The low levels of an electron and 3 charges in a line

Centres 1–3, of charges −0.5, 8, −0.5, are fixed on the z axis at −2.5, 0 and 2.5. An electron in ℝ³, at distances r₁, r₂, r₃ from them, has H = −½Δ + 0.5/r₁ − 8/r₂ + 0.5/r₃ in atomic units. Which levels lie below −2.42, and in what order?

Bounds are rounded outwards (lower ones down, upper ones up). Gaps come from the printed bounds.

The point group D∞h makes the sites within {1,3} equivalent. Sectors with axial angular momentum 0, 1, 2 are σ, π, δ, and g or u is the parity; πu, πg and δg are 2-fold. The second level of σg is called 2σg. One s orbital on each of the 3 sites spans 2×σg and σu, and the 9 p orbitals span σg, 2×σu, 2×πu and πg.

Charge 8 alone has shells at −32, −8 and −32/9, and the others add 0.400 at its site. First-order perturbation theory within each shell is uncertified, and its states, described in brackets, needn't resemble the true ones. Matched to each sector's levels by rank, it puts 1σg (1s) near −31.60, 1πu (2p) near −7.606, 2σg (2s) near −7.600, 1σu (2p) near −7.588, 3σg (mostly 3s) near −3.198, 2πu (3p) near −3.191, 1δg (3d) near −3.189, 1πg (3d) near −3.149, 2σu (3p) near −3.091 and 4σg (mostly 3d) near −3.067.

By Birman–Schwinger, the levels below −(2.2)²/2 are as many as the eigenvalues above 2.2 of Σ ZᵢPᵢₙ/n, where Zᵢ is site i's charge and Pᵢₙ projects on its shell n of Sturmians (hydrogen orbitals with exponent 2.2) in the inner product of −½Δ + 2.42. Past shell N, 0 ≤ 1/n ≤ 1/(N+1). The count is largest with 1/(N+1) for the charge 8 and 0 for the negative ones, and smallest the other way round. The larger count is finite once 8/(N+1) < 2.2, from N = 3 on. Interval arithmetic gives these numbers of levels in each sector, and of states in all:
N | σg | σu | πu | πg | δg | others | states | time
2 | ≥2 | ≥1 | ≥1 | ≥0 | ≥0 | ≥0 | ≥5 | 7 ms
3 | 4 | 2 | 2 | 1 | 1 | 0 | 14 | 10 ms
Once angular momentum 3 has no level, the centrifugal term empties all higher ones. So exactly 14 states, not counting spin, lie below −2.42.

Moving the exponent from 2.2 until a count changes encloses each level E.
level | N=4 (70 ms) | N=8 (0.1 s) | N=20 (1.3 s) | functions | last gap/(−E)
1σg | [−32.1, −30.4] | [−32.00, −31.11] | [−31.71, −31.52] | 320 | 0.6%
2σg | [−7.97, −7.20] | [−7.68, −7.43] | [−7.640, −7.562] | 320 | 1%
3σg | [−3.50, −3.01] | [−3.26, −3.13] | [−3.213, −3.182] | 320 | 1%
4σg | [−3.30, −2.87] | [−3.16, −3.02] | [−3.082, −3.065] | 320 | 0.6%
1σu | [−7.97, −7.20] | [−7.80, −7.49] | [−7.606, −7.581] | 310 | 0.3%
2σu | [−3.32, −2.88] | [−3.19, −3.02] | [−3.118, −3.090] | 310 | 0.9%
1πu | [−8.00, −7.21] | [−7.82, −7.51] | [−7.624, −7.599] | 290 | 0.3%
2πu | [−3.44, −2.99] | [−3.28, −3.12] | [−3.210, −3.184] | 290 | 0.8%
1πg | [−3.43, −2.98] | [−3.25, −3.12] | [−3.1534, −3.1494] | 280 | 0.1%
1δg | [−3.54, −3.03] | [−3.28, −3.16] | [−3.1919, −3.1882] | 261 | 0.1%
Of 37 pairs of levels in different sectors, these columns order 20, 20 and 31. N = 20 proves 1σg < (2σg, 1πu, 1σu, not fully ordered) < (3σg, 2πu, 1δg, not fully ordered) < 1πg < 2σu < 4σg.

The counts are also what Lehmann's method needs. If (H−λ)(H+2.42) is negative on the span of m independent trial functions of a sector, the top m of its counted levels lie above λ. With Ritz's upper bounds, even-tempered s, p, d and f Gaussians of that symmetry give
1σg in [−31.6012, −31.5999], 2σg in [−7.6016, −7.6000], 3σg in [−3.2024, −3.1986] and 4σg in [−3.0786, −3.0737] (105 functions, 1.2 s);
1σu in [−7.58868, −7.58795] and 2σu in [−3.1038, −3.0991] (81 functions, 1.2 s);
1πu in [−7.60672, −7.60586] and 2πu in [−3.1983, −3.1924] (47 functions, 1.0 s);
1δg in [−3.1937, −3.1886] (22 functions, 0.4 s).
Taking the better of each pair of bounds, 1σg < 1πu < 2σg < 1σu < 3σg < 2πu < 1δg < 1πg < 2σu < 4σg.

The first excitation, to 1πu, costs between 23.9 and 24.0. Among the pairs of levels in different sectors that the first-order estimate orders, these bounds confirm 37 and reverse none.

With all lengths times 1.5, N = 20 gives 1σg in [−31.91, −31.60], 1πu in [−7.774, −7.718], 2σg in [−7.774, −7.679], 1σu in [−7.769, −7.713], 3σg in [−3.315, −3.286], 2πu in [−3.328, −3.284], 1δg in [−3.309, −3.296], 1πg in [−3.295, −3.282], 2σu in [−3.297, −3.252] and 4σg in [−3.275, −3.246]. These enclosures don't show that any pair changes order.